Density-matrix conditions for a 12-site piece of the square lattice in the Hubbard model

The sites, with one orbital each, lie on a square grid:

     1   2
 3   4   5   6
 7   8   9  10
    11  12

The 16 nearest-neighbour bonds are 1–2, 3–4–5–6, 7–8–9–10, 11–12, 1–4, 2–5, 3–7, 4–8, 5–9, 6–10, 8–11 and 9–12. The Hamiltonian is H = −t Σ hᵢⱼ + U Σ nᵢ↑nᵢ↓, where hᵢⱼ = Σσ (c†ᵢσ cⱼσ + h.c.) hops along a bond. Here t = 1 and U = 2, so energies are in units of t.

We bound E₀, the lowest energy of this finite lattice model with eight electrons and any spin, by minimizing ⟨H⟩ under conditions that every two-electron density matrix obeys. The dual solutions are verified in interval arithmetic.

Bounds are rounded outwards (lower ones down, upper ones up). Gaps, gains and their percentages come from the printed numbers.

The one-electron levels are ±3, ±1.732 (twice), ±1 and 0 (four times), so eight free electrons close a shell below a gap of 1.000. The best determinant found gives E₀ ≤ −12.2615 and a Lanczos vector of spin 0 over 245,025 determinants gives E₀ ≤ −12.7907, a correlation energy of 0.5292.

Averaged over spin rotations and the eight permutations of the sites that preserve H, the one- and two-electron density matrices have 744 distinct entries, which fix ⟨H⟩ and are tied by ⟨Σnᵢ⟩ = 8 and ⟨c†c(Σnᵢ − 8)⟩ = 0. Condition D asks for ⟨A†A⟩ ≥ 0 for every combination A of products cc, which gives blocks of 78 singlet and 66 triplet pairs. Alone, it lets all 28 electron pairs take the ground state of two electrons with the one-body terms divided by 7. That energy is at least −0.7874 for a singlet and −0.6761 for a triplet, so E₀ ≥ 28×(−0.7874) = −22.0472. This puts 7.38 electrons in one orbital.

Q does the same for c†c†, and G for c†c less a constant, with 144 charge and 144 spin operators. T1 and T2 ask for ⟨A†A + AA†⟩ ≥ 0 with A made of ccc or of c†cc, in which three-electron terms cancel. Here their terms lie on at most two sites or on one of the 32 connected triples. Symmetry splits the blocks further.

conditions | largest block | seconds | E₀ ≥ | gap/correlation energy
DQ | 24 | 1.1 | −13.846 | 199%
DG | 36 | 2.4 | −12.947 | 30%
DQG | 36 | 2.8 | −12.9102 | 23%
DQG + T1 | 49 | 3.4 | −12.8974 | 20%
DQG + T2 terms within a bond | 36 | 2.8 | −12.9102 | 23%
DQG + T2 terms on any two sites | 102 | 3.6 | −12.8929 | 19%
DQG + T1 + T2 | 150 | 13 | −12.8528 | 12%

The optima found violate the missing conditions by these lowest eigenvalues, for A with a unit vector of coefficients over distinct products of spin orbitals.

optimum | Q (singlet, triplet) | G (charge, spin) | T1 (spin ½, 3/2) | T2 (spin ½, 3/2)
D | −2.8, −2.8 | −3.1, −22 | −2.7, −2.2 | −13, −13
DQ | imposed | −0.12, −0.22 | −0.048, −0.012 | −0.20, −0.19
DG | −0.036, ≥ 0 | imposed | −0.013, ≥ 0 | −0.013, −0.0027
DQG | imposed | imposed | −0.0048, ≥ 0 | −0.010, −0.0035
DQG + T1 | imposed | imposed | imposed | −0.0083, −0.0031

A most violated T2 operator at the DQG optimum has 8%, 69% and 23% of its weight on one, two and three sites. Of the 0.0574 that T1 and T2 gain together, T1 alone brings 22% and T2 within bonds 0%. Taking one block out of DQG lowers its unrounded bound by 0.303 for G's spin block, 0.166 for D's singlets, 0.036 for Q's singlets, 0.027 for G's charge block and 0.017 for D's triplets, and by under 0.001 for Q's triplets. Some of the uncertified optimal moments compare with the symmetry-averaged trial state's as follows.

moment | DQ | DQG | all five | trial state
⟨n₁⟩ | 0.667 | 0.665 | 0.668 | 0.671
⟨n₄⟩ | 0.666 | 0.669 | 0.663 | 0.658
⟨n₁↑n₁↓⟩ | 0.019 | 0.058 | 0.061 | 0.066
⟨n₄↑n₄↓⟩ | 0.020 | 0.066 | 0.074 | 0.078
⟨h₁₂⟩ | 1.181 | 1.169 | 1.173 | 1.194
⟨h₁₄⟩ | 0.877 | 0.883 | 0.886 | 0.885
⟨h₄₅⟩ | 0.641 | 0.655 | 0.658 | 0.653
⟨S₁·S₂⟩ | −0.311 | −0.177 | −0.182 | −0.188
⟨S₁·S₄⟩ | −0.164 | −0.095 | −0.094 | −0.090
⟨S₄·S₅⟩ | −0.074 | −0.049 | −0.047 | −0.045
natural occupation 3 | 1.960 | 1.948 | 1.947 | 1.949
natural occupation 4 | 1.835 | 1.859 | 1.877 | 1.918
natural occupation 5 | 0.039 | 0.051 | 0.055 | 0.044
natural occupation 6 | 0.039 | 0.049 | 0.047 | 0.039

As U varies, the first three rungs give these lower bounds.

U | best determinant | trial spin | E₀ ≤ | DQ | DG | DQG | last gap/correlation energy
−4 | −21.434 | 0 | −23.116 | −113.568 | −23.679 | −23.619 | 30%
1 | −13.594 | 0 | −13.736 | −14.166 | −13.776 | −13.767 | 22%
2 | −12.2615 | 0 | −12.7907 | −13.846 | −12.947 | −12.9102 | 23%
4 | −9.847 | 0 | −11.452 | −13.559 | −11.961 | −11.857 | 25%
8 | −7.554 | 0 | −10.044 | −13.351 | −11.154 | −10.981 | 38%
16 | −7.464 | 0 | −8.998 | −13.220 | −10.666 | −10.449 | 95%